Delsarte–Yudin bounds for 40 quaternionic lines on ℍP² with the logarithmic repulsion −ln r

N = 40 lines in quaternionic 3-space act as classical particles. Unit vectors x and y have the distance r = √(1 − |⟨x,y⟩|²). The energy E sums −ln r over all 780 pairs, and E₀ is its minimum.

Bounds are rounded outwards (lower ones down, upper ones up). Gaps come from the printed bounds.

With t = |⟨x,y⟩|², a pair has f(t) = −½ ln(1 − t). The zonal polynomials of ℍP² are P₁ = (3t − 1)/2, P₂ = (28t² − 21t + 3)/10, P₃ = (30t³ − 36t² + 12t − 1)/5, P₄ = (99t⁴ − 165t³ + 90t² − 18t + 1)/7, … By the addition theorem, each structure factor S_k = 1 + (1/20) Σ_pairs P_k(t) is a sum of squares. For h = Σ c_k P_k,
E = 800 c₀ − 20 h(1) + Σ_pairs (f − h) + 20 Σ_(k≥1) c_k S_k,
so E₀ ≥ 800 c₀ − 20 h(1) if h ≤ f and c₁, c₂, … ≥ 0.

Where should h touch f? The uniform moments are ⟨t^j⟩ = 1/3, 1/7, 1/14, 5/126, … If S₁ to S_m vanished, a particle's 39 partners would have Σ t^j = 40⟨t^j⟩ − 1 = 37/3, 33/7, 13/7, 37/63, … up to j = m. Rule m, the Gauss or Radau quadrature for these sums, puts w partners at each root t of a polynomial. As f's derivatives are nonnegative, its Hermite interpolant there is an h ≤ f. Each has c_k ≥ 0, and proves E₀ ≥ 20 Σ w f. The last column is the rule's own 1 + Σ w P_(m+1)(t), which no real configuration can make negative. All entries are calculated from the unrounded t and w.
m | polynomial | t (w) | f(t) | lower bound | S_(m+1)
1 | 117t − 37 | 0.316 (39) | 0.1901 | 148.25 | −2.3
2 | t(259t − 99) | 0 (6.73), 0.382 (32.27) | 0, 0.2408 | 155.410 | −0.33
3 | 140t² − 63t + 3 | 0.054 (9.09), 0.396 (29.91) | 0.02783, 0.2520 | 155.805 | 2.1
At m = 4, the rule has a root outside (0, 1). Rule 3 has S₅ = 0.81, S₆ = 0.72, S₇ = 1.2, S₈ = 1.0, S₉ = 0.98, and nothing negative up to k = 16, so by duality those degrees add nothing.

For an explicit h of degree 3, round the nodes to 0.1, 0.1, 0.4, 0.4 (doubled where h is tangent). Calculated unrounded and shown to 6 decimals, f's divided differences are
order 0: 0.05268, 0.05268, 0.255413, 0.255413
order 1: 0.555556, 0.675775, 0.833333
order 2: 0.400732, 0.525194
order 3: 0.414873
h = 0.05268 + 0.555556(t − 0.1) + 0.400732(t − 0.1)² + 0.414873(t − 0.1)²(t − 0.4)
= −0.000527 + 0.512748t + 0.151809t² + 0.414873t³
= 0.221709 + 0.556027 P₁ + 0.23202 P₂ + 0.069145 P₃.
Here f − h = (t − 0.1)²(t − 0.4)² f⁽⁴⁾(ξ)/24 ≥ 0, h(1) = 1.078901 and E₀ ≥ 155.78.

The best of 1000 numerical descents has, numerically, 7 kinds of site, with t from 0 to 0.503. Its verified energy gives 155.805 ≤ E₀ ≤ 155.998. Random positions average 175.50, so the correlation energy (the amount that the upper bound saves) is 19.50. Relative to the correlation energy, the gap is 40% at degree 1, 3.0% at 2 and 0.99% at 3.

Of the remaining gap of 0.193, Σ (f − h) supplies 48.2% (all shares are uncertified, and from unrounded values). Here the trial's pairs are assigned to the relaxed optimum's nearest shell in t:
r | partners, relaxed | partners, trial | share of gap
0.777 | 29.9 | 30.2 | 39.1%
0.973 | 9.09 | 8.8 | 9.1%
The S_k supply 51.8%. Forbidding P_k at degree 3 adds the last column to the relative gap. A 0 means zero within the solvers' tolerance.
k | c_k | relaxed S_k | trial S_k | share of gap | loss
1 | 0.554 | 0 | 5.2×10⁻⁶ | under 0.1% | 587%
2 | 0.228 | 0 | 0.0010 | 2.5% | 39%
3 | 0.0633 | 0 | 0.075 | 49.3% | 2.0%

No slack term can exceed the gap, so a ground state has every r ≥ 0.35 (by interval bounds on the last f − h; the trial's least is 0.705) and S₁ ≤ 0.193/(20c₁) ≤ 0.018.